The order of the low levels of Be₂H⁷⁺ (line, R = 0.8 bohr)

Two electrons move in the continuum around fixed nuclei: Be(1), H and Be(2) lie on a line in that order, with spacing R, where R = 0.8. In atomic units Ĥ = h₁ + h₂ + 1/r₁₂, with h = −∇²/2 − 4/r_Be(1) − 1/r_H − 4/r_Be(2). Energies omit the nuclear repulsion, 2·4/0.8 + 16/1.6 = 20. The point group is D∞h, of whose rotations about the z axis only multiples of 45° are used to sort the states. Levels are numbered 1¹Σg⁺, 2¹Σg⁺, … in each sector. How much of their order can be proved?

Bounds are rounded outwards (lower ones down, upper ones up). Gaps come from the printed numbers.

The states of h below −2.95 are counted by the eigenvalues above 1 of its Birman–Schwinger kernel. Expanding that in 1518 Sturmians, with a bound on the rest, shows that eigenvalue number 16 is at most 0.972, so there are only 15: 4×σg + 3×σu + 2×πu + πg + δg. Gaussian orbitals |i⟩ approximate those, and πu + σg + πg + 2×σu more allow for correlation. Bounds on their residuals prove h ≥ Σ eᵢ|i⟩⟨i| − 2.95(1 − P), where P projects on all 22. These are the main ones used below, with their radius about the centre of charge, their mean inverse distance from each kind of centre (which shows where they sit) and their e:

orbital | √⟨r²⟩ | ⟨1/r_Be(1)⟩ | ⟨1/r_H⟩ | e
1σg | 0.838 | 2.21 | 1.45 | −12.028
1σu | 0.884 | 2.38 | 1.26 | −11.647
2σg | 0.820 | 1.38 | 2.00 | −6.779
1πu | 1.11 | 0.94 | 1.12 | −5.679
3σg | 1.6 | 0.81 | 0.84 | −4.663
1πg | 1.4 | 0.92 | 0.86 | −4.453
2σu | 1.8 | 0.83 | 0.70 | −4.259

Without repulsion a configuration has its bare energy, the sum of its e. A state with an electron outside P is only known to lie above −12.028 − 2.95 = −14.978, a ceiling on every bound from these orbitals. Bazley's projection restores part of the repulsion: by Cauchy–Schwarz, 1/r₁₂ is at least the operator that is (Q r₁₂ Q)⁻¹ on a set Q of configurations and 0 elsewhere, so that replacement lowers every level. Here Q holds all 484 products, and the true Ĥ in the same space gives upper bounds (6.3 s). Each gap is relative to the level's distance below the one-electron ion at −12.026.

level | leading configuration (uncertified) | its bare energy | lower | upper | gap
1¹Σg⁺ | (1σg)² 71% | −12.028 − 12.028 = −24.056 | −23.100 | −23.082 | 0.16%
1³Σu⁺ | 1σg 1σu over 99% | −12.028 − 11.647 = −23.675 | −23.003 | −22.994 | 0.082%
1¹Σu⁺ | 1σg 1σu 98% | −12.028 − 11.647 = −23.675 | −21.614 | −21.358 | 2.7%
2¹Σg⁺ | (1σu)² 70% | −11.647 − 11.647 = −23.294 | −21.506 | −21.256 | 2.7%
1³Σg⁺ | 1σg 2σg 99% | −12.028 − 6.779 = −18.807 | −17.825 | −17.780 | 0.78%
3¹Σg⁺ | 1σg 2σg 96% | −12.028 − 6.779 = −18.807 | −17.589 | −17.408 | 3.4%
2³Σu⁺ | 1σu 2σg 99% | −11.647 − 6.779 = −18.426 | −17.458 | −17.413 | 0.84%
2¹Σu⁺ | 1σu 2σg 96% | −11.647 − 6.779 = −18.426 | −17.258 | −17.102 | 3.1%
1³Πu | 1σg 1πu 97% | −12.028 − 5.679 = −17.707 | −16.892 | −16.868 | 0.50%
1¹Πu | 1σg 1πu 96% | −12.028 − 5.679 = −17.707 | −16.821 | −16.777 | 0.93%
1³Πg | 1σu 1πu 94% | −11.647 − 5.679 = −17.326 | −16.523 | −16.501 | 0.49%
1¹Πg | 1σu 1πu 89% | −11.647 − 5.679 = −17.326 | −16.515 | −16.488 | 0.61%
2³Σg⁺ | 1σg 3σg 94% | −12.028 − 4.663 = −16.691 | −16.054 | −16.032 | 0.55%
4¹Σg⁺ | 1σg 3σg 90% | −12.028 − 4.663 = −16.691 | −16.017 | −15.979 | 0.96%
3¹Σu⁺ | 1σu 3σg 50% | −11.647 − 4.663 = −16.310 | −15.813 | −15.798 | 0.40%
3³Σu⁺ | 1σg 2σu 50% | −12.028 − 4.259 = −16.287 | −15.803 | −15.784 | 0.51%
2³Πg | 1σg 1πg 94% | −12.028 − 4.453 = −16.481 | −15.683 | −15.613 | 2.0%
2¹Πg | 1σg 1πg 89% | −12.028 − 4.453 = −16.481 | −15.608 | −15.482 | 3.6%
4³Σu⁺ | 1σu 3σg 50% | −11.647 − 4.663 = −16.310 | −15.462 | −15.421 | 1.2%

The same calculation puts every other level at −15.365 or above, so exactly 7·1 + 3·2 + 6·3 + 3·6 = 49 states lie lower, counting each level's spin and spatial degeneracy. The proved order is 1¹Σg⁺ < 1³Σu⁺ < {1¹Σu⁺, 2¹Σg⁺} < 1³Σg⁺ < {3¹Σg⁺, 2³Σu⁺} < 2¹Σu⁺ < 1³Πu < 1¹Πu < {1³Πg, 1¹Πg} < 2³Σg⁺ < 4¹Σg⁺ < {3¹Σu⁺, 3³Σu⁺} < 2³Πg < 2¹Πg < 4³Σu⁺, with overlapping enclosures in braces. Repulsion puts 3³Σu⁺ below 2¹Πg, although 1σg 2σu starts 0.194 above 1σg 1πg.

Separate Temple–Lehmann bounds with correlated Gaussians narrow 1¹Σg⁺ to [−23.0833789, −23.0833394], 1³Σu⁺ to [−22.9952569, −22.9952344] and 1¹Σu⁺ to [−21.3764466, −21.3764325].

Where one configuration makes up at least half of both a triplet and a singlet of the same symmetry, the best of these enclosures test Hund's rule. The means are those of the pure configuration in each spin:

configuration | levels | ⟨r₁₂⟩ | ⟨1/r₁₂⟩ | singlet − triplet | lower level
1σg 1σu | 1³Σu⁺, 1¹Σu⁺ | 1.56, 0.557 | 0.681, 2.46 | [1.6187878, 1.6188244] | triplet
1σg 2σg | 1³Σg⁺, 3¹Σg⁺ | 1.10, 1.03 | 1.05, 1.43 | [0.191, 0.417] | triplet
1σu 2σg | 2³Σu⁺, 2¹Σu⁺ | 1.18, 1.02 | 1.03, 1.37 | [0.155, 0.356] | triplet
1σg 1πu | 1³Πu, 1¹Πu | 1.34, 1.25 | 0.881, 1.02 | [0.047, 0.115] | triplet
1σu 1πu | 1³Πg, 1¹Πg | 1.33, 1.31 | 0.887, 0.969 | [−0.014, 0.035] | undecided
1σg 3σg | 2³Σg⁺, 4¹Σg⁺ | 1.67, 1.65 | 0.709, 0.809 | [0.015, 0.075] | triplet
1σg 1πg | 2³Πg, 2¹Πg | 1.48, 1.46 | 0.836, 0.943 | [0.005, 0.201] | triplet
1σu 3σg | 4³Σu⁺, 3¹Σu⁺ | 1.69, 1.67 | 0.717, 0.795 | [−0.392, −0.336] | singlet